Ground-state bootstrap of a pair of quartic oscillators

On the whole of ℝ², with ħ = 1, H = ½(p_x² + p_y²) + V and
  V = 0.5(x⁴ + y⁴) + 3x²y² + 0.5(x + y).
Bound the ground energy E₀ on both sides.

Bounds, including derived ones, are rounded outwards (lower ones down, upper ones up). Widths, growth factors and percentages come from the printed numbers, and keep two significant digits.

Expanded, V = 0.5x⁴ + 3x²y² + 0.5y⁴ + 0.5x + 0.5y. The ground state is invariant under (x, y) → (y, x). The partial derivatives of V are
  V_x = 2x³ + 6xy² + 0.5
  V_y = 6x²y + 2y³ + 0.5
Stationarity, ⟨[H, O]⟩ = 0, gives
  O = xp_x: ⟨p_x²⟩ = 2⟨x⁴⟩ + 6⟨x²y²⟩ + 0.5⟨x⟩
  O = p_x: 2⟨x³⟩ + 6⟨xy²⟩ + 0.5 = 0
So E₀ = ⟨ε⟩, with ε = 1.5x⁴ + 9x²y² + 1.5y⁴ + 0.75x + 0.75y.

Every state has ⟨O†O⟩ ≥ 0, and the ground state also has ⟨O†[H, O]⟩ ≥ 0, as O cannot lower its energy. For O = ∂_x + W, with a polynomial W, these are ⟨P⟩ ≥ 0 and ⟨N⟩ ≥ 0, where
  P = xV_x + W² − W_x, N = ½V_xx − 2WV_x + 0.5|∇W|², and likewise in the other variables.

From below:
  O = ∂_x + 0.3 + 1.2x − 0.2x² − 0.3xy − 0.2y²: P₁ = 2.04x⁴ + 0.12x³y + 6.17x²y² + 0.12xy³ + 0.04y⁴ − 0.48x³ − 0.72x²y − 0.48xy² + 1.32x² − 0.18xy − 0.12y² + 1.62x + 0.3y − 1.11
  O = ∂_y + 0.3 + 1.2y − 0.2x² − 0.3xy − 0.2y²: P₂ = 0.04x⁴ + 0.12x³y + 6.17x²y² + 0.12xy³ + 2.04y⁴ − 0.48x²y − 0.72xy² − 0.48y³ − 0.12x² − 0.18xy + 1.32y² + 0.3x + 1.62y − 1.11
  ε − 0.5P₁ − 0.5P₂ = 0.46x⁴ − 0.12x³y + 2.83x²y² − 0.12xy³ + 0.46y⁴ + 0.24x³ + 0.6x²y + 0.6xy² + 0.24y³ − 0.6x² + 0.18xy − 0.6y² − 0.21x − 0.21y + 1.11
This equals 0.84 + vᵀGv, where the positive pivots of G's Gaussian elimination show that it is a sum of squares:
  v = (y², xy, x², y, x, 1), G = [0.46, −0.06, 0.43, 0.12, 0.14, −0.34; −0.06, 1.97, −0.06, 0.16, 0.16, 0.03; 0.43, −0.06, 0.46, 0.14, 0.12, −0.34; 0.12, 0.16, 0.14, 0.08, 0.06, −0.105; 0.14, 0.16, 0.12, 0.06, 0.08, −0.105; −0.34, 0.03, −0.34, −0.105, −0.105, 0.27], pivots ≈ 0.46, 2.0, 0.058, 0.019, 0.011, 0.0090
Hence E₀ ≥ 0.84.

From above:
  O = ∂_x + 2.6x: N₃ = −10.4x⁴ − 31.2x²y² + 3x² + 3y² − 2.6x + 3.38
  O = ∂_y + 2.6y: N₄ = −31.2x²y² − 10.4y⁴ + 3x² + 3y² − 2.6y + 3.38
  −ε − 0.2N₃ − 0.2N₄ + 0.1V_x + 0.1V_y = 0.58x⁴ + 3.48x²y² + 0.58y⁴ + 0.2x³ + 0.6x²y + 0.6xy² + 0.2y³ − 1.2x² − 1.2y² − 0.23x − 0.23y − 1.252
This equals −1.94 + vᵀGv:
  v = (y², xy, x², y, x, 1), G = [0.58, 0, 0.573, 0.1, 0.104, −0.621; 0, 2.334, 0, 0.196, 0.196, −0.035; 0.573, 0, 0.58, 0.104, 0.1, −0.621; 0.1, 0.196, 0.104, 0.042, 0.035, −0.115; 0.104, 0.196, 0.1, 0.035, 0.042, −0.115; −0.621, −0.035, −0.621, −0.115, −0.115, 0.688], pivots ≈ 0.58, 2.3, 0.014, 0.0064, 0.0059, 0.017
Hence E₀ ≤ 1.94.

Give weight 1 to x and y and weight 2 to each momentum. Both conditions, for all O up to a total weight, and stationarity, for products of two such O, form a semidefinite program in the moments. Its least and greatest ⟨H⟩ bound E₀, and its duals are checked exactly. The width between the bounds is relative to the zero-point energy, E₀ − min V ≈ 1.55.

constraints | free moments | lower | upper | width | seconds
⟨V⟩ with position moments only | 8 | −0.2977 | none | — | 0.02
weight 2, without ⟨O†[H, O]⟩ ≥ 0 | 7 | 0.89 | none | — | 0.02
weight 2 (8 operators) | 10 | 0.89 | 1.91 | 0.66 | 0.03
weight 3 (16 operators) | 20 | 1.2489 | 1.296 | 0.030 | 0.06
weight 4 (30 operators) | 30 | 1.254170 | 1.25506 | 5.7×10⁻⁴ | 0.2
weight 5 (50 operators) | 48 | 1.25419347 | 1.2541946 | 7.3×10⁻⁷ | 0.6
weight 6 (80 operators) | 65 | 1.25419352 | 1.25419354 | 1.3×10⁻⁸ | 2

Trial states give E₀ ≤ 1.279 (Hartree product) and E₀ ≤ 1.25419353 (44 oscillator states a variable). The bootstrap's upper bound passes the first at weight 4.

With constraints left out at weight 4, each bound's distance from the opposite end of the best interval, [1.25419352, 1.25419353], grows by the factor in brackets:

restriction | lower | upper
momenta appear in no product | 1.242 (×520) | 1.91 (×760)
no product of two momenta | 1.25401 (×7.8) | 1.2554 (×1.4)
no O above weight 2 mixes variables | 1.234 (×860) | 1.340 (×99)
⟨O†[H, O]⟩ ≥ 0 only to weight 3, stationarity kept | 1.2506 (×150) | 1.296 (×48)
⟨O†O⟩ only to weight 3 | 1.2506 (×150) | 1.269 (×17)

The same constraints bound other means. The further columns are uncertified.

mean of | certified at weight 4 | a loose optimum at weight 2, without ⟨O†[H, O]⟩ ≥ 0 | Hartree product state
x | [−0.16152, −0.16102] | −0.11 | −0.15
x² | [0.30589, 0.30665] | 0.40 | 0.29
xy | [0.01892, 0.01968] | 0.00068 | 0.023
x⁴ | [0.2643, 0.2656] | 0.32 | 0.24
p_x² | [0.91663, 0.91744] | 0.65 | 0.93

The covariance of x and y is in [−0.00717, −0.00624], so they are anticorrelated. The variance of x is at least 0.279, so the dipole sum rule makes its polarizability at least 4 × 0.279² ≥ 0.311. A Gaussian with variances 0.27 and 0.27, centred at (−0.15, −0.15), gives E₀ ≤ 1.2883, above the best upper bound by 2.2% of the zero-point energy.